A moment bootstrap for the Hubbard model on the stub chain at n = 1

Spin-½ electrons move on an infinite one-dimensional lattice with sites A, B and C in each cell. Each cell's bonds, with the far end's cell offset in brackets, are of two types:
  α (backbone): A–B, B–A(1)
  β (stubs): A–C
Coordination numbers are 3 for A, 2 for B, and 1 for C.

  H = −Σ_bonds t T_ij + Σ_sites (U/2) q_i²,

with T_ij = Σ_σ (c†_iσ c_jσ + h.c.) and q_i = n_i − 1. Here t = 1 and U = 8. There is n = 1 electron per site, and e is the ground-state energy per site. Which families of operators raise the lower bound on e most?

Bounds on e are rounded outwards (lower ones down, upper ones up). Gaps and percentages come from the rounded bounds.

For any operators O_a, the matrix ⟨O_a† O_b⟩ is positive semidefinite. The expectation values (moments) of a ground state averaged over the symmetries of H, particle–hole included, obey this. So the least energy of all symmetric moments that do, and that have the given density, is a lower bound, which a sum of squares certifies. Sites are named by position, so B1 is site B of cell 1. The equations of motion
  [c↑(A1), H] = −[c↑(B0) + c↑(B1) + c↑(C1)] + 8(n↓(A1) − ½) c↑(A1),
  [c↑(B0), H] = −[c↑(A0) + c↑(A1)] + 8(n↓(B0) − ½) c↑(B0),
  [c↑(C0), H] = −c↑(A0) + 8(n↓(C0) − ½) c↑(C0)
suggest which O to try.

Positive density matrices on single bonds, kept throughout, give e ≥ −0.82843. At that optimum the amplitudes g = ⟨c†_i↑ c_j↑⟩ around site A have Σg² = 3 × 0.3536² ≈ 0.375, above Pauli's limit ⟨n↑⟩(1 − ⟨n↑⟩) = 0.500 × 0.500 ≈ 0.250. Operators are taken from windows: those of radius 0 to 4, counted in bonds, around the site B0 hold 1, 3, 7, 9 and 13 sites. Taking as O every c_i and c†_i in the largest window gives −0.77442. That optimum has Σg² = 3 × 0.278² ≈ 0.232. The site is empty, spin up, spin down or doubly occupied with probabilities 0.042, 0.458, 0.458 and 0.042, for which Cauchy–Schwarz allows 0.458(√0.042 + √0.042)² ≈ 0.077, so no state has these moments. Adding b_iσ = (2n_i,−σ − 1)c_iσ gives −0.42134. With windows of radius 0, 1, 2, 3 and 4 this bound is −0.82843, −0.62683, −0.42242, −0.42143 and −0.42134.

Upper bounds come from trial states. Uncorrelated sites, filled at random so as to minimize just the on-site terms, have energy 0. A Hartree–Fock state (local spins up to 0.48, a net spin of 0.17 per site) gives e ≤ −0.24479. Matrix-product states of bond dimension 16 and 40 give e ≤ −0.30661 and −0.30664, the last with Sᶻ = 1/2 per cell. A gap is the distance from a lower bound to −0.30664, relative to the energy 0.30664 gained over the uncorrelated sites.

Each round now tries every remaining family and keeps the best. One-site operators fill the window of radius 3, and the others that of radius 2, which has 6 bonds. Here a pair i, j is a bond; l is two bonds from i; S is the spin. Adjoints and all spin components are included. The 4-site ρ is the density matrix of the sites B0 A1 B1 C1. A ground state also has ⟨[H, O]⟩ = 0, which is tried for number-conserving O of low degree whose equation needs no new moments. Each entry is the rise of the rounded lower bound, in percent of the distance 0.11470 from −0.42134 to the upper bound, and 0 stands for anything under 0.05.
family | new moments at first | round 1 | round 2 | round 3 | round 4 | round 5 | round 6
{n_i, n_i², S_i, c†_i c_j} | 80 | 6.6 | 0 | 0 | 0 | 0 | 0
{c_i c_i, c_i c_j} | 28 | 0 | 0 | 0 | 0 | 0 | 0
q_i c_j | 56 | 20.2 | 0.8 | 0.1 | 0.3 | 0.7 | 0.1
S_i c_j | 64 | 74.6 | kept | kept | kept | kept | kept
c†_i c_j c_j | 55 | 6.0 | 0.8 | 0.2 | 0.2 | 0.7 | kept
S_i S_j | 21 | 0.9 | 0 | 0 | 0 | 0 | 0
q_i q_j | 11 | 0 | 0 | 0 | 0 | 0 | 0
S_i b_j | 64 | 60.1 | 9.5 | kept | kept | kept | kept
c†_i c_l | 48 | 0 | 0 | 0 | 0 | 0 | 0
q_i c_l | 69 | 0.8 | 0.1 | 0 | 0 | 0.2 | 0.1
S_i c_l | 81 | 21.0 | 7.8 | 6.7 | kept | kept | kept
4-site ρ | 256 | 52.5 | 6.3 | 5.0 | 0.7 | kept | kept
⟨[H, O]⟩ = 0 | 0 | 0.4 | 0.3 | 0.4 | 0.4 | 0.4 | 0.4
Once 4-site ρ is in, the gain from c†_i c_j c_j grows from 0.2% to 0.7%. Most of what S_i b_j offered in round 1 is also supplied by S_i c_j. Most of what 4-site ρ offered in round 1 is also supplied by S_i c_j.

In the ladder each row adds to those above it. The last columns are some uncertified means at one optimum. Sums and limits use their unrounded values.
added | moments | largest matrix | seconds for this solve alone | lower bound | gap | q_i² on C | T_ij on α | T_ij on β | S_i·S_j on α | S_i·S_j on β | Σg² | its Cauchy–Schwarz limit
bonds only | 15 | 4 | <0.1 | −0.82843 | 170% | 0.146 | 1.414 | 1.414 | −0.640 | −0.640 | 0.375 | 0.125
c_i | 21 | 13 | <0.1 | −0.77442 | 153% | 0.084 | 1.112 | 1.112 | −0.687 | −0.687 | 0.232 | 0.077
b_i | 45 | 26 | <0.1 | −0.42134 | 37% | 0.042 | 0.712 | 0.768 | −0.533 | −0.662 | 0.100 | 0.103
S_i c_j | 109 | 38 | <0.1 | −0.33582 | 9.5% | 0.040 | 0.633 | 0.632 | −0.340 | −0.402 | 0.075 | 0.095
S_i b_j | 201 | 50 | 0.1 | −0.32488 | 5.9% | 0.040 | 0.608 | 0.634 | −0.352 | −0.408 | 0.071 | 0.094
S_i c_l | 350 | 64 | 0.2 | −0.31724 | 3.5% | 0.039 | 0.593 | 0.623 | −0.339 | −0.399 | 0.068 | 0.093
4-site ρ | 572 | 64 | 0.5 | −0.31640 | 3.2% | 0.039 | 0.589 | 0.627 | −0.336 | −0.401 | 0.068 | 0.093
c†_i c_j c_j | 665 | 76 | 0.6 | −0.31558 | 2.9% | 0.039 | 0.586 | 0.627 | −0.335 | −0.403 | 0.068 | 0.092
⟨[H, O]⟩ = 0 | 665 | 76 | 0.7 | −0.31509 | 2.8% | 0.039 | 0.577 | 0.627 | −0.334 | −0.409 | 0.066 | 0.091
all the others at once | 1069 | 102 | 2 | −0.31467 | 2.6% | 0.039 | 0.577 | 0.628 | −0.334 | −0.410 | 0.066 | 0.091
A spin with three neighbours has Σ_j S_i·S_j ≥ −1.25. In the row 'b_i', site A holds a spin with probability 0.884, which allows −1.105, yet the sum is −1.728. The later rows respect this to 0.01 at that site.

From the bound −0.31509 after round 6, leaving out c_i costs 0.03447; b_i costs 0.02997; S_i c_j costs 0.00625; S_i b_j costs 0.00494; S_i c_l costs 0.00250; 4-site ρ costs 0.00132; c†_i c_j c_j costs 0.00083; ⟨[H, O]⟩ = 0 costs 0.00049.

The gap 0.00803 of the best bound splits among the terms of H by the difference of their uncertified means:
term | coefficient per site | mean in the bound | in the best trial state | part of the gap
q_i² on A | 4/3 | 0.1016 | 0.0990 | −0.0035
q_i² on B | 4/3 | 0.0692 | 0.0655 | −0.0049
q_i² on C | 4/3 | 0.0388 | 0.0402 | 0.0019
T_ij on α bonds | −2/3 | 0.5770 | 0.5448 | 0.0215
T_ij on β bonds | −1/3 | 0.6283 | 0.6492 | −0.0070

Result: −0.31467 ≤ e ≤ −0.30664, a gap of 2.6%. The best mean-field energy found, −0.24479, is too high by 0.06185 to 0.06988.